Ground state of a quantum graph with one independent loop and eight Dirichlet ends

The wires are AB, AC, AD, BK, DE, EF, EH, FG, GJ, HI, JK, KL, BO, DO, FO, GO, HO, JO, LO, LO of length 1. On each, the Hamiltonian is −d²/dx². At an end marked O, ψ = 0. At the vertices A to L, ψ is continuous and its outgoing slopes add up to zero. Bound the lowest level λ₁.

Bounds are rounded outwards (lower ones down, upper ones up), and the tabulated energies are rounded up. Gaps come from the printed bounds.

The total length is 20, and cutting AC or HI would isolate a part from O, so rearrangement onto an interval with one free end gives λ₁ ≥ π²/1600 ≥ 0.00616.

The torsion function w solves −w″ = 1. Its vertex values, named after the vertices, obey Σ(own − neighbour's)/ℓ = Σℓ/2, summed over a vertex's wires, of lengths ℓ:

6A − 2B − 2C − 2D = 3
−2A + 6B − 2K = 3
−2A + 2C = 1
−2A + 6D − 2E = 3
−2D + 6E − 2F − 2H = 3
−2E + 6F − 2G = 3
−2F + 6G − 2J = 3
−2E + 6H − 2I = 3
−2H + 2I = 1
−2G + 6J − 2K = 3
−2B − 2J + 6K − 2L = 3
−2K + 6L = 3

So (A, B, C, D, E, F, G, H, I, J, K, L) = (393, 274, 448, 292, 318, 228, 201, 269, 324, 210, 264, 143)/110.

wire | ℓ | w, with x from the first end | maximum | ∫w | ∫w²
AB | 1 | 393/110 − 32x/55 − x²/2 | 3.573 at A | 3.11515 | 9.803
AC | 1 | 393/110 + x − x²/2 | 4.073 at C | 3.90606 | 15.280
AD | 1 | 393/110 − 23x/55 − x²/2 | 3.573 at A | 3.19697 | 10.292
BK | 1 | 137/55 + 9x/22 − x²/2 | 2.575 at x = 9/22 | 2.52879 | 6.397
DE | 1 | 146/55 + 81x/110 − x²/2 | 2.926 at x = 81/110 | 2.85606 | 8.163
EF | 1 | 159/55 − 7x/22 − x²/2 | 2.891 at E | 2.56515 | 6.637
EH | 1 | 159/55 + 3x/55 − x²/2 | 2.892 at x = 3/55 | 2.75152 | 7.589
FG | 1 | 114/55 + 14x/55 − x²/2 | 2.105 at x = 14/55 | 61/30 | 4.141
GJ | 1 | 201/110 + 32x/55 − x²/2 | 1.997 at x = 32/55 | 1.95152 | 3.810
HI | 1 | 269/110 + x − x²/2 | 2.945 at I | 2.77879 | 7.744
JK | 1 | 21/11 + 109x/110 − x²/2 | 2.400 at x = 109/110 | 2.23788 | 5.030
KL | 1 | 12/5 − 3x/5 − x²/2 | 12/5 at K | 29/15 | 3.840
BO | 1 | 137/55 − 219x/110 − x²/2 | 2.491 at B | 1.32879 | 2.284
DO | 1 | 146/55 − 237x/110 − x²/2 | 2.655 at D | 1.41061 | 2.578
FO | 1 | 114/55 − 173x/110 − x²/2 | 2.073 at F | 1.11970 | 1.613
GO | 1 | 201/110 − 73x/55 − x²/2 | 1.827 at G | 0.99697 | 1.274
HO | 1 | 269/110 − 107x/55 − x²/2 | 2.445 at H | 1.30606 | 2.206
JO | 1 | 21/11 − 31x/22 − x²/2 | 21/11 at J | 1.03788 | 1.382
LO | 1 | 13/10 − 4x/5 − x²/2 | 13/10 at L | 11/15 | 0.680
LO | 1 | 13/10 − 4x/5 − x²/2 | 13/10 at L | 11/15 | 0.680

For a positive function, the least value of −w″/w is a lower bound (Barta), so λ₁ ≥ 1/max w ≥ 0.2455. As a trial state, w gives λ₁ ≤ ∫w/∫w² ≈ 40.521/101.42, at most 0.3996.

Grounding one more vertex (ψ = 0 there) gives a lowest level of at most λ₂. The new torsion function peaks at 2.604 for A, 2.785 for B, 36/13 for C, 2.417 for D, 3.299 for E, 3.776 for F, 3.898 for G, 3.774 for H, 3.932 for I, 3.814 for J, 3.427 for K and 3.913 for L. With D grounded it has A = 1206/629, B = 1154/629, C = 3041/1258, E = 1026/629, F = 1985/1258, G = 1008/629, H = 1142/629, I = 2913/1258, J = 64/37, K = 2625/1258, L = 752/629 and peaks at C, so Barta gives λ₂ ≥ 0.413.

With more digits, the energy of w is 40.5212/101.423 ≈ 0.39953, and its variance is 20/101.423 − 0.39953² ≈ 0.03757. Temple's bound is 0.39953 − 0.03757/(0.413 − 0.39953), which leaves nothing. Each further step solves −v″ = w and replaces w by v. The table gives its energy and variance, and Temple's bound both with λ₂ ≥ 0.413 and with λ₂ ≥ 0.63, which an exact count of levels proves.

step | upper | variance | lower, with 0.413 | with 0.63 | smaller gap/upper | time so far
1 | 0.3996 | 0.03757 | no bound | 0.2365 | 41% | <1 ms
2 | 0.37913 | 0.002143 | 0.3158 | 0.3705 | 2.3% | 3 ms
3 | 0.3755 | 0.000427 | 0.3641 | 0.3738 | 0.45% | 6 ms
4 | 0.37472 | 9.26×10⁻⁵ | 0.37230 | 0.37435 | 0.099% | 10 ms